Effective mass along ∇x from the ground state's density, in a face-centred cubic lattice with space group F4̄3m

In the infinite continuum, H = −∇² + (∇²√ρ)/√ρ has ground state √ρ, where

ρ = 1 − 0.8 C₁ + 0.25 C₂
C₁ = cos x cos y cos z
C₂ = sin 3x sin y sin z + cyclic

For small k along ∇x the lowest band is φ|k|². Bound φ = m/m*, which is also a mean-field condensate's superfluid fraction at this density. “+ cyclic” adds the two images, under x → y → z → x, of all the terms before it in its sum.

Bounds are rounded outwards (lower ones down, upper ones up). Percentages come from the printed numbers.

For periodic u, the state √ρ exp(iκ(x + u)) has energy κ²J, where J = ⟨ρ|∇(x + u)|²⟩ is a mean over the cell. The best u is exact to order κ², so φ = min J. Subdividing the cell proves 0.19 ≤ ρ ≤ 1.81, so φ ≥ 0.19. By Cauchy–Schwarz, any conserved current also gives a lower bound. A uniform one gives φ ≥ 1/⟨1/ρ⟩ ≥ 0.86, and straight streamlines (Leggett) the mean of each line's harmonic mean, φ ≥ 0.87. At fixed x, ρ averages to 1, so no u(x) improves on φ ≤ 1.

Any u has a residual r = ∇·ρ∇(x + u), and correcting it would lower J by exactly ⟨r (−∇·ρ∇)⁻¹ r⟩. Replacing ρ there by its extremes puts the minimum between J − R/0.19 and J − R/1.81, where R = ⟨r (−∇²)⁻¹ r⟩. These 23 waves are needed, with −∇²f = tf:

wave | t | mean square
f₁ = sin x cos y cos z | 3 | 1/8
f₂ = cos 3x sin y sin z | 11 | 1/8
f₃ = cos x sin 3y sin z + cos x sin y sin 3z | 11 | 1/4
f₄ = sin 2x | 4 | 1/2
f₅ = sin 2x cos 2y + sin 2x cos 2z | 8 | 1/2
f₆ = sin 2y sin 2z | 8 | 1/4
f₇ = cos 2x sin 2y sin 2z | 12 | 1/8
f₈ = sin 2x cos 2y cos 2z | 12 | 1/8
f₉ = sin 4x cos 2y + sin 4x cos 2z | 20 | 1/2
f₁₀ = sin 2x cos 4y + sin 2x cos 4z | 20 | 1/2
f₁₁ = sin 4y sin 2z + sin 2y sin 4z | 20 | 1/2
f₁₂ = cos 4x sin 2y sin 2z | 24 | 1/8
f₁₃ = sin 4x cos 2y cos 2z | 24 | 1/8
f₁₄ = cos 2x sin 4y sin 2z + cos 2x sin 2y sin 4z | 24 | 1/4
f₁₅ = sin 2x cos 4y cos 2z + sin 2x cos 2y cos 4z | 24 | 1/4
f₁₆ = sin 4x cos 4y + sin 4x cos 4z | 32 | 1/2
f₁₇ = sin 6x | 36 | 1/2
f₁₈ = sin 4x cos 4y cos 2z + sin 4x cos 2y cos 4z | 36 | 1/4
f₁₉ = sin 2x cos 4y cos 4z | 36 | 1/8
f₂₀ = sin 6x cos 2y + sin 6x cos 2z | 40 | 1/2
f₂₁ = sin 2x cos 6y + sin 2x cos 6z | 40 | 1/2
f₂₂ = sin 6x cos 2y cos 2z | 44 | 1/8
f₂₃ = sin 2x cos 6y cos 2z + sin 2x cos 2y cos 6z | 44 | 1/4

∇x·∇C₁ = −f₁ and ∇x·∇C₂ = 3 f₂ + f₃. So u = 0 has r = 0.8 f₁ + 0.75 f₂ + 0.25 f₃ and R = 0.8²×(1/8)/3 + 0.75²×(1/8)/11 + 0.25²×(1/4)/11 ≈ 0.03448, giving 0.818 ≤ φ ≤ 0.981, which gains nothing from below. Next vary u in f₁, f₂ and f₃.

−∇·(C₁∇f₁) = (1/4) f₄ + (1/2) f₅ + (3/4) f₈
−∇·(C₂∇f₁) = −(1/4) f₇ + (3/4) f₁₁ − f₁₂ − f₁₄
−∇·(C₁∇f₂) = (5/4) f₇ + 2 f₁₂
−∇·(C₂∇f₂) = −(1/2) f₅ + (3/2) f₈ + (5/4) f₉ + (5/4) f₁₀ − 3 f₁₃ − (3/2) f₁₅ − 2 f₁₆ + (9/4) f₁₇ + (9/4) f₁₈ − (5/2) f₂₀ + (11/4) f₂₂
−∇·(C₁∇f₃) = 2 f₆ + (5/2) f₇ + (7/4) f₁₁ + 2 f₁₄
−∇·(C₂∇f₃) = (1/2) f₄ + (5/4) f₉ − (5/4) f₁₀ − 3 f₁₃ − (3/2) f₁₅ − 2 f₁₆ + (9/4) f₁₈ + (9/2) f₁₉ − (5/2) f₂₁ + (11/4) f₂₃

With coefficients c₁, c₂ and c₃, J = 1 − 0.2 c₁ − 0.1875 c₂ − 0.125 c₃ + 0.375 c₁² + 1.375 c₂² + 2.75 c₃². Near its minimum, u = 0.27 f₁ + 0.07 f₂ + 0.02 f₃ has J ≈ 0.96555 and
r = −0.01 f₁ − 0.02 f₂ + 0.03 f₃ + 0.0515 f₄ + 0.11675 f₅ + 0.032 f₆ + 0.126875 f₇ + 0.13575 f₈ − 0.028125 f₉ − 0.015625 f₁₀ − 0.022625 f₁₁ + 0.1795 f₁₂ + 0.0675 f₁₃ + 0.0995 f₁₄ + 0.03375 f₁₅ + 0.045 f₁₆ − 0.039375 f₁₇ − 0.050625 f₁₈ − 0.0225 f₁₉ + 0.04375 f₂₀ + 0.0125 f₂₁ − 0.048125 f₂₂ − 0.01375 f₂₃.
Then R ≈ 0.00206 (its largest parts being 41% from f₅, 16% from f₄ and 9.3% from f₈), so 0.9547 ≤ φ ≤ 0.9645. The best u has the symmetry of ∇x·∇ρ, and all such waves up to a cutoff give:

symmetrized waves in u | J ≤ | φ ≥ | φ ≤ | width/(1 − φ) | time
9 with t ≤ 11 | 0.9642 | 0.9593 | 0.9637 | 12% | 1 ms
23 with t ≤ 24 | 0.96328 | 0.96222 | 0.96317 | 2.6% | 0.9 ms
53 with t ≤ 44 | 0.96305 | 0.96292 | 0.96304 | 0.32% | 6 ms
125 with t ≤ 83 | 0.9630138 | 0.9630057 | 0.9630129 | 0.019% | 7 ms
277 with t ≤ 147 | 0.96301145 | 0.96301089 | 0.96301139 | 0.0014% | 10 ms

So 1.03840931 ≤ m*/m ≤ 1.03840986. Second order in ρ − 1 gives 1 − 0.03448, which is provably too high, by about 6.8% of 1 − φ.

Changing the modulation gives:

ρ | second order | certified φ
1 − 0.4 C₁ + 0.125 C₂ | 0.9914 | [0.9912, 0.9913]
1 + 0.25 C₂ | 0.9922 | [0.9919, 0.9920]
1 − 0.8 C₁ | 0.9733 | [0.9716, 0.9717]